Weighted cluster bounds for the Kondo–Hubbard model on the chain at n = 1

Spin-½ electrons move on an infinite one-dimensional lattice. Each site i also has a localized spin ½, labelled i′. The bonds are j–(j+1). Each site has two bonds.

  H = −Σ_bonds t T_ij + Σ_sites [(U/2) q_i² + J_K S_i·S_i′],

with T_ij = Σ_σ (c†_iσ c_jσ + h.c.), q_i = n_i − 1 and S_i the spin at i. Here t = 1, U = 4 and J_K = −4. There is n = 1 electron per site, and e is the ground-state energy per site. How well do clusters of 2 to 5 sites, and stars, bound e from below?

Bounds are rounded outwards (lower ones down, upper ones up), and levels are rounded down unless marked “about”. Unless stated otherwise, gaps and percentages come from the printed numbers.

Single bonds. Sharing each site's terms equally among its bonds writes H as a sum of two-site operators h.
  1 per cell: h = −T_12 − 2(S_1·S_1′ + S_2·S_2′) + (q_1² + q_2²). With N = 0 to 4 electrons the lowest levels are 2, −0.5, 1 − 2√2 ≥ −1.8285, −0.5 and 2.
The minima add, so e ≥ −1.8285.

Stars. Give each site its own terms and half of each of its bonds. Its neighbours then enter through a single orbital 2, with hopping ½√(Σt²).
  Σt² = 2 × 1², so h = −√0.5 T_12 − 4 S_1·S_1′ + 2 q_1², with lowest levels 2, 0.5 − 0.5√11 ≥ −1.1584, 1 − √6 ≥ −1.4495, 0.5 − 0.5√11 ≥ −1.1584 and 2 for N = 0 to 4.
So e ≥ −1.4495.

Upper bounds come from trial states. Uncorrelated sites, filled at random so as to minimize just the on-site terms, have energy −1. A Fermi sea among frozen local spins (hardly any net spin) gives e ≤ −1.3186. Matrix-product states of bond dimension 16, 40 and 100 give e ≤ −1.3634, −1.3658 and −1.3660. A gap is the distance from a lower bound to −1.3660, relative to the energy −1 + 1.3660 = 0.3660 gained over the uncorrelated sites.

Anderson's clusters. Averaging a ground state over the lattice's symmetries keeps its energy and gives equivalent terms equal means. So if a cluster operator h has the same total coefficient, for each type of term, as one cell of H, then e = ⟨h⟩, which is at least the lowest level λ of h over all sectors of particle number and Sᶻ. Particle–hole symmetry makes a chemical potential unnecessary. A cluster's means refer to the lowest state of h, or to a mixture if there are several. The table gives the lower bound on e when each total is shared equally, and when the shares are optimized.
row | sites | bonds | largest sector | equal weights | optimized | gap | seconds
(a) | 0 1 2 | 2 | 56 | −1.5444 | −1.4390 | 20% | <0.1
(b) | 0 1 2 3 | 3 | 346 | −1.5012 | −1.4061 | 11% | 0.2
(c) | 0 1 2 3 4 | 4 | 2252 | −1.4581 | −1.3798 | 3.8% | 1
Optimized, (a) with 3 sites beats every equal-weight row.

Number the sites as listed, from 1. Row (a) has bonds 12 23. Its optimized weights round to
  h = −(T_12 + T_23)/2 − 1.08(S_1·S_1′ + S_3·S_3′)/2 − 2.92 S_2·S_2′ − 0.06(q_1² + q_3²)/2 + 2.06 q_2².
With 0, 1, 2, … electrons the lowest levels are about 2.00, −0.96, −1.34, −1.439, −1.34, −0.96, 2.00. The proved minimum gives e ≥ −1.4390.

Row (b) has bonds 12 23 34. Its optimized weights round to
  h = −0.5(T_12 + T_34)/2 − 0.5 T_23 − 0.86(S_1·S_1′ + S_4·S_4′)/2 − 3.14(S_2·S_2′ + S_3·S_3′)/2 − 0.14(q_1² + q_4²)/2 + 2.14(q_2² + q_3²)/2.
The levels are about 2.00, 0.01, −1.25, −1.33, −1.406, −1.33, −1.25, 0.01, 2.00. The proved minimum gives e ≥ −1.4061.

Row (c) has bonds 12 23 34 45. In its certificate, h is the sum over rows of the coefficient times the average of the operators.
operators | equal share | mean at equal shares (uncertified) | optimized coefficient, rounded
T_ij, total −1:
  T_12, T_45 | 1/2 | 0.90 | −0.3
  T_23, T_34 | 1/2 | 0.75 | −0.7
S_i·S_i′, total −4:
  S_1·S_1′, S_5·S_5′ | 2/5 | 0.23 | −0.61
  S_2·S_2′, S_4·S_4′ | 2/5 | 0.21 | −2.01
  S_3·S_3′ | 1/5 | 0.21 | −1.38
q_i², total 2:
  q_1², q_5² | 2/5 | 0.09 | −0.19
  q_2², q_4² | 2/5 | 0.15 | 1.28
  q_3² | 1/5 | 0.13 | 0.91
The levels are about 2.00, 0.39, −0.60, −1.355, −1.377, −1.380, −1.377, −1.355, −0.60, 0.39, 2.00. The proved minimum gives e ≥ −1.3799. A separate certificate, not shown, has less rounded coefficients, and its own minimum over all particle numbers gives −1.3798. Equal weights let ⟨T_12⟩ exceed ⟨T_23⟩ by 0.15, and the optimum brings both to about 0.71.

Reweighting (c) gains 0.0783, or 85% of its gap at equal weights. By the unrounded bounds of separate runs, reweighting only q_i² gives 65% of that gain, only S_i·S_i′ gives 21% and only T_ij gives 4%. Reweighting all but q_i² gives 34%, all but S_i·S_i′ gives 97% and all but T_ij gives 68%.

The gap 0.0138 of (c) splits among the terms of H by the difference of their uncertified means:
term | coefficient per site | mean in the bound | in the best trial state | part of the gap
T_ij | −1 | 0.71359 | 0.67573 | 0.0379
S_i·S_i′ | −4 | 0.22025 | 0.22282 | −0.0103
q_i² | 2 | 0.10739 | 0.10048 | −0.0138

Result: −1.3798 ≤ e ≤ −1.3660, a gap of 3.8%. The lower bound comes from the separate certificate for row (c). The best mean-field energy found, −1.3186, is too high by 0.0474 to 0.0612.